90 bosons on Haldane's sphere at 2l = 16 with V₀ repulsion

N = 90 bosons share the 17 orbitals of one Landau level on a sphere, a finite shell with l = 8. That is the value 2l = (1/5) N − 2 of the Read–Rezayi ν = 5 state. With n_m the number of pairs of angular momentum 2l − m (m even), and Haldane's pseudopotentials V_m as coefficients,
H = n₀.
Bound the ground-state energy E.

Bounds are rounded outwards (lower ones down, upper ones up), and the certificate's constant down. Gaps come from the printed numbers.

The 9 numbers n_m ≥ 0 sum to 4005. Spread evenly over the pair states they give 863.82, the mean energy of all 3.7×10¹⁸ states. The occupations 10 0 0 0 29 0 0 0 0 0 32 0 0 0 0 19 0 of the L_z orbitals give E ≤ 535.18. An unrestricted condensate (0.1 s) gives E ≤ 541.25. Gaps to the best upper bound are given as shares of the 328.64 gained below that mean.

Minimizing ⟨H⟩ over mean n_m, under conditions that every state obeys, bounds E from below. The rank-k density multipole has the square G_k = 90 + 2 Σ R_k(m) n_m ≥ 0, where the 6j symbol in R_k(m) = 17(−1)^m{8 8 16−m; 8 8 k} makes it a polynomial in x = (16 − m)(17 − m)/144 − 1: R₁ = x, R₂ = (144 x² + x − 48)/95.
The G_k with k ≤ 2 leave the bound at the trivial 0.
With G₁, …, G₃ alone, the minimum 298.98 has n₀ ≈ 298.98, n₂ ≈ 1794.57, n₈ ≈ 1059.18 and n₁₀ ≈ 852.26, where R₃ ≈ 0.491, −0.461, 0.447, 0.189 and G₁ = G₂ = G₃ = 0. Dually, with rounded multipliers, every V_m ≥ 0.0893 + 0.4080 R₁ + 0.4988 R₂ + 0.4029 R₃, and Σ R_k n_m ≥ −45, so E ≥ 4005·0.0893 − 45·1.3097 ≥ 298.71.
With G₁, …, G₄ alone, the minimum 445.44 has n₀ ≈ 445.449, n₂ ≈ 1374.37, n₆ ≈ 750.21, n₈ ≈ 1082.45 and n₁₆ ≈ 352.52, where R₄ ≈ 0.304, −0.285, 0.212, −0.277, 1.000 and G₁ = G₂ = G₃ = G₄ = 0. Dually, again with rounded multipliers, every V_m ≥ 0.1263 + 0.3715 R₁ + 0.4471 R₂ + 0.3659 R₃ + 0.1640 R₄, so E ≥ 4005·0.1263 − 45·1.3485 ≥ 445.14.
With G₁, …, G₅ alone, the minimum 470.08 has n₀ ≈ 470.08, n₂ ≈ 1274.67, n₆ ≈ 1319.05, n₈ ≈ 165.44, n₁₀ ≈ 98.83 and n₁₂ ≈ 676.92, where R₅ ≈ 0.166, 0.086, −0.331, −0.136, 0.374, 0.281 and G₁ = G₂ = G₃ = G₄ = G₅ = 0.
With G₁, …, G₁₀ alone, the minimum 471.37 has n₀ ≈ 471.37, n₂ ≈ 1262.86, n₄ ≈ 46.42, n₆ ≈ 1218.54, n₈ ≈ 292.18, n₁₀ ≈ 10.72 and n₁₂ ≈ 702.91, where R₉ ≈ 0.004, 0.158, 0.292, −0.304, 0.291, −0.224, 0.039 and G₁ = G₂ = G₃ = G₄ = G₅ = G₉ = 0.
Each row gives the bound, and the multipole that its minimum violates most, both from unrounded n_m.
conditions | E ≥ | gap | worst multipole | time
G_k, k ≤ 2 | 0.00 | 163% | G₃ = −3750 | <1 ms
G_k, k ≤ 3 | 298.98 | 72% | G₄ = −2059 | <1 ms
G_k, k ≤ 4 | 445.44 | 27% | G₅ = −1023 | <1 ms
G_k, k ≤ 5 | 470.08 | 20% | G₉ = −200 | 1 ms
G_k, k ≤ 6 | 470.08 | 20% | G₉ = −200 | 1 ms
G_k, k ≤ 8 | 470.08 | 20% | G₉ = −200 | 2 ms
G_k, k ≤ 10 | 471.37 | 19% | all ≥ 0 | 1 ms

A rounded certificate for the full linear program subtracts
0.176 G₁ + 0.21 G₂ + 0.183 G₃ + 0.105 G₄ + 0.045 G₅ + 0.006 G₉
from H, leaving the constant −65.250000 and pair energies ≥ 0.133752. So E ≥ 4005·0.133752 − 65.250000 ≥ 470.42. The best trial state's excess of 64.76 over that sits, by unrounded values, in G₂ (23%), G₃ (22%), G₁ (16%), G₄ (15%), G₅ (12%) and n₁₄ (6%), with the other 6% in smaller terms. The unrounded certificate, which isn't printed, proves the stronger 471.37.

In all, 471.37 ≤ E ≤ 535.18, with the lower bound from the unrounded certificate.

The mean n_m at each optimum, and the structure factor from all the unrounded n_m (uncertified):
m | x | spread evenly | linear program | best trial
0 | 0.89 | 863.82 | 471.37 | 535.18
2 | 0.46 | 759.12 | 1262.86 | 1106.29
4 | 0.08 | 654.41 | 46.42 | 365.85
6 | −0.24 | 549.71 | 1218.54 | 807.39
8 | −0.50 | 445.00 | 292.18 | 438.46
10 | −0.71 | 340.29 | 10.72 | 309.08
12 | −0.86 | 235.59 | 702.91 | 255.31
14 | −0.96 | 130.88 | 0 | 187.43
16 | −1.00 | 26.18 | 0 | 0
G_k/90 for k = 1, …, 12, linear program: 0, 0, 0, 0, 0, 4.53, 26.12, 5.06, 0, 3.58, 0.87, 15.85.
Best trial: 0.67, 0.79, 0.85, 1.02, 1.98, 8.46, 13.41, 7.37, 4.61, 2.59, 6.99, 6.43.

Adding ⟨H⟩ ≤ 535.18 and extremizing each quantity proves that every ground state has 846.30 ≤ ⟨n₂⟩ ≤ 1343.34, ⟨G₇⟩ ≤ 2402.73 and G₁ ≤ 362.8. As L(L + 1) = 72 G₁, its angular momentum is L ≤ 161, out of a possible 720.